Landau levels with both Rashba and Dresselhaus coupling

An electron in the continuum plane has H = ½π² + 0.4(σ_xπ_y − σ_yπ_x) + 0.1(σ_xπ_x − σ_yπ_y) − 0.05σ_z, with π = p + 0.25(−y, x) for a field B = 0.5, Pauli matrices σ and ħ = m = e = 1. With n the Landau index, the parity (−1)ⁿσ_z is conserved. Enclose E, the lowest Landau level of parity −1.

Bounds, including intermediate ones, are rounded outwards (lower ones down, upper ones up). Relative gaps and percentages come from the printed numbers.

The state (n, σ_z) has energy ½(n + ½) − 0.05σ_z. The Rashba term joins (n, ↑) to (n + 1, ↓), with the squared element 2·0.5·0.4²(n + 1) = 0.16(n + 1). The Dresselhaus term joins (n, ↓) to (n + 1, ↑), with 0.01(n + 1). The sector is a chain with energies aᵢ and bonds bᵢ from i to i + 1:
i | n, spin | aᵢ | bᵢ²
0 | 0, ↓ | 0.3 | 0.01
1 | 1, ↑ | 0.7 | 0.32
2 | 2, ↓ | 1.3 | 0.03
3 | 3, ↑ | 1.7 | 0.64
4 | 4, ↓ | 2.3 | 0.05
5 | 5, ↑ | 2.7 | 0.96
6 | 6, ↓ | 3.3 | 0.07
7 | 7, ↑ | 3.7 | 1.28

Completing the square on the lowering operator leaves 0.25 − 0.05 − 0.32 = −0.12 for ↑ and 0.25 + 0.05 − 0.02 = 0.28 for ↓, so H ≥ −0.12.

Cutting the chain gives upper bounds. For lower bounds, Cauchy–Schwarz trades each bond b of the tail for shifts −w and −b²/w of its two sites. If the tail then stays above ε, there are at most as many levels below ε as negative pivots dᵢ = aᵢ − ε − bᵢ²/dᵢ₊₁.

Keep 3 sites, with w alternating between 0.027 and 0.32 from b₂ on. Site 3 becomes 1.7 − 0.32 − 0.03/0.027 ≥ 0.2688, and site 4 becomes 2.3 − 0.027 − 0.64/0.32 ≥ 0.2730. Every two sites these rise by 0.26 and 0. At ε = 0.2357:
  d₂ = 1.0643 − 0.027 ≈ 1.0373
  d₁ = 0.4643 − 0.32/1.0373 ≈ 0.1558
  d₀ = 0.0643 − 0.01/0.1558 ≈ 0.00012
With no negative pivots, E ≥ 0.2357. The plain cut at ε = 0.2379 has
  d₂ = 1.0621
  d₁ = 0.4621 − 0.32/1.0621 ≈ 0.16081
  d₀ = 0.0621 − 0.01/0.16081 ≈ −0.000085
With one negative pivot, E ≤ 0.2379.

Keep 6 sites, with w alternating between 0.32 and 0.023 from b₅ on. Site 6 becomes 3.3 − 0.023 − 0.96/0.32 ≥ 0.27700000, and site 7 becomes 3.7 − 0.32 − 0.07/0.023 ≥ 0.33652173. Every two sites these rise by 0 and 0.13. At ε = 0.23585070:
  d₅ = 2.4641493 − 0.32 ≈ 2.1441493
  d₄ = 2.0641493 − 0.05/2.1441493 ≈ 2.040830028
  d₃ = 1.4641493 − 0.64/2.040830028 ≈ 1.150551405
  d₂ = 1.0641493 − 0.03/1.150551405 ≈ 1.0380748457
  d₁ = 0.4641493 − 0.32/1.0380748457 ≈ 0.1558863637
  d₀ = 0.0641493 − 0.01/0.1558863637 ≈ 0.0000000071
With no negative pivots, E ≥ 0.23585070. The plain cut at ε = 0.23585155 has
  d₅ = 2.46414845
  d₄ = 2.06414845 − 0.05/2.46415 ≈ 2.043857
  d₃ = 1.46414845 − 0.64/2.043857 ≈ 1.151015
  d₂ = 1.06414845 − 0.03/1.151015 ≈ 1.0380845
  d₁ = 0.46414845 − 0.32/1.0380845 ≈ 0.15588838
  d₀ = 0.06414845 − 0.01/0.15588838 ≈ −0.000000013
With one negative pivot, E ≤ 0.23585155.

In exact arithmetic, with gaps relative to the cyclotron energy 0.5:
sites | first w | lower | upper | relative gap | seconds
1 | 0.068 | 0.231 | 0.301 | 0.14 | 0.03
2 | 0.32 | 0.232 | 0.277 | 0.090 | 0.04
3 | 0.027 | 0.2357 | 0.2379 | 0.0044 | 0.03
4 | 0.32 | 0.23583 | 0.23630 | 9.4e-4 | 0.03
5 | 0.024 | 0.2358505 | 0.2358571 | 1.3e-5 | 0.03
6 | 0.32 | 0.23585070 | 0.23585155 | 1.7e-6 | 0.03
8 | 0.32 | 0.23585071788 | 0.23585071854 | 1.3e-9 | 0.03

The eigenstate's weights on sites 0 to 5 are about 0.65065, 0.26775, 0.07951, 0.00180, 2.8e-4 and 3.0e-6 (uncertified). They give ⟨σ_z⟩ ≈ −0.461. Second-order perturbation theory from site 0 gives 0.3 − 0.01/0.4 ≈ 0.2750, which is above the best upper bound by 7.8% of 0.5.

The first three levels of each parity:
parity | level | lower | upper
+1 | 1 | −0.00436 | −0.00435
+1 | 2 | 0.70079 | 0.70080
+1 | 3 | 1.03183 | 1.03184
−1 | 1 | 0.23585 | 0.23586
−1 | 2 | 0.41358 | 0.41359
−1 | 3 | 1.11096 | 1.11097
The ground level has parity +1, and the first gap lies between 0.24020 and 0.24022, against 0.1 without spin–orbit coupling.